How low can the lattice energy of rigid-ion LiScF₄ be, over all crystal structures?

Ions are modelled as classical hard spheres with central point charges: Li⁺ of radius 0.75 Å, Sc³⁺ of radius 0.75 Å and F⁻ of radius 1.35 Å. Two ions that don't overlap have the energy Z_i Z_j/r, with r in Å, so the unit is e²/(4πε₀ Å), about 14.4 eV. The radii only define a model, which needn't reproduce a real compound. Bound E₀, the infimum of the Ewald energy per formula unit over all periodic arrangements with the composition LiScF₄, at any density and with any cell.

Bounds are rounded outwards (lower ones down, upper ones up), and the separate crystals' energies up. Gaps come from the printed bounds, as does the final percentage saved, which is rounded up.

Onsager spreads each charge over its ion's surface. By Newton's theorem no pair energy changes, and the total with the self-energies Z²/(2R) is a nonnegative field energy. So E₀ ≥ −(1/0.75 + 9/0.75 + 4/1.35)/2 ≈ −(1.3333 + 12 + 2.963)/2 ≥ −8.15. Shells of like sign may overlap, since that only lowers their repulsion. So the cations' shells can grow by δ if the anions' shrink by δ. The best δ solves 1/(0.75 + δ)² + 9/(0.75 + δ)² = 4/(1.35 − δ)², and δ = 0.54 gives E₀ ≥ −(1/1.29 + 9/1.29 + 4/0.81)/2 ≈ −(0.7752 + 6.9767 + 4.9383)/2 ≥ −6.35.

The contact distances are Li–Li 1.5, Li–Sc 1.5, Li–F 2.1, Sc–Sc 1.5, Sc–F 2.1, F–F 2.7, and the radius ratios are 0.56 and 0.56. Each structure type (or its antitype) below has its free parameters tuned within a range and is shrunk until ions touch. Only the nearest shells are listed.
type | F around Li | F around Sc | touching, to 0.5% | volume (Å³) | E, at most
zircon (c/a = 1.05) | 4 at 2.10, 8 at 3.88 | 4 at 2.10, 4 at 2.70 | Li–F, Sc–F, F–F | 94.5 | −4.844
TlAlF₄ (c/a = 1.72) | 8 at 3.33, 8 at 4.18 | 6 at 2.10, 16 at 4.70 | Sc–F | 127 | −4.809
The first is I4₁/amd (origin choice 1) with a = 7.117 and c/a = 1.049, Sc at (0, 0, 0), Li at (0, 0, 1/2), F at (0, 0.21, 0.302). Separate crystals, LiF (rock salt type, −0.832) + ScF₃ (ReO₃ type, −4.263), give −5.095, which is lower.
The zircon type lies 1.506 above the better smearing bound. No shells overlap in it, so all of that is field energy.

More generally, replace each pair energy by a smooth h_ij(r) that is no larger beyond contact. If the matrix of Fourier transforms ĥ_ij(k) is positive semidefinite, the sum of h over all pairs and self-pairs is a sum of squares over k, so E₀ ≥ −[h_LiLi(0) + h_ScSc(0) + 4h_FF(0)]/2. A semidefinite program takes h_ij as a Gaussian-smoothed pair energy plus a polynomial in r² times a Gaussian, and interval arithmetic verifies it. Its dual is the relaxed optimum, a set of neighbour shells (uncertified, and counted only above 0.02 neighbours) that no crystal need have. Gaps are relative to the best lattice energy found.
method | F touching Li | F touching Sc | h_LiLi(0), h_ScSc(0), h_FF(0) | lower bound | gap | seconds (per Gaussian width)
ionic radii | – | – | 1.333, 12.000, 0.741 | −8.15 | 60% | –
shifted radii | – | – | 0.775, 6.977, 1.235 | −6.35 | 25% | –
degree 3 | 3.37 | 10.1 | 0.591, 5.322, 1.285 | −5.527 | 8.5% | 0.6
degree 7 | 3.11 | 9.34 | 0.5879, 5.2911, 1.2293 | −5.399 | 6.0% | 0.97
degree 15 | 3.08 | 9.23 | 0.5890, 5.3008, 1.2213 | −5.388 | 5.8% | 1.6
degree 23 | 3.08 | 9.23 | 0.589, 5.302, 1.221 | −5.388 | 5.8% | 2.5
So −5.388 ≤ E₀ ≤ −5.095.

nearest shells | relaxed optimum | zircon type
Li around Li | 10.9 at 3.73, 0.17 at 4.52 | 4 at 4.02, 8 at 6.27
Sc around Li | 0.69 at 3.73, 0.36 at 5.87 | 2 at 3.73, 4 at 4.02
F around Li | 3.08 at 2.10, 7.44 at 3.81 | 4 at 2.10, 8 at 3.88
Sc around Sc | 12.8 at 3.73, 0.14 at 4.52 | 4 at 4.02, 8 at 6.27
F around Sc | 9.23 at 2.10, 22.3 at 3.81 | 4 at 2.10, 4 at 2.70
F around F | 11.8 at 2.70, 13.2 at 4.08 | 1 at 2.70, 3 at 2.99–3.02
Without the hard cores between like charges, the bound falls to −5.693, and the optimum has F–F pairs at 2.17.

So forming LiScF₄ from the separate crystals above can save at most 5.8% of their lattice energy.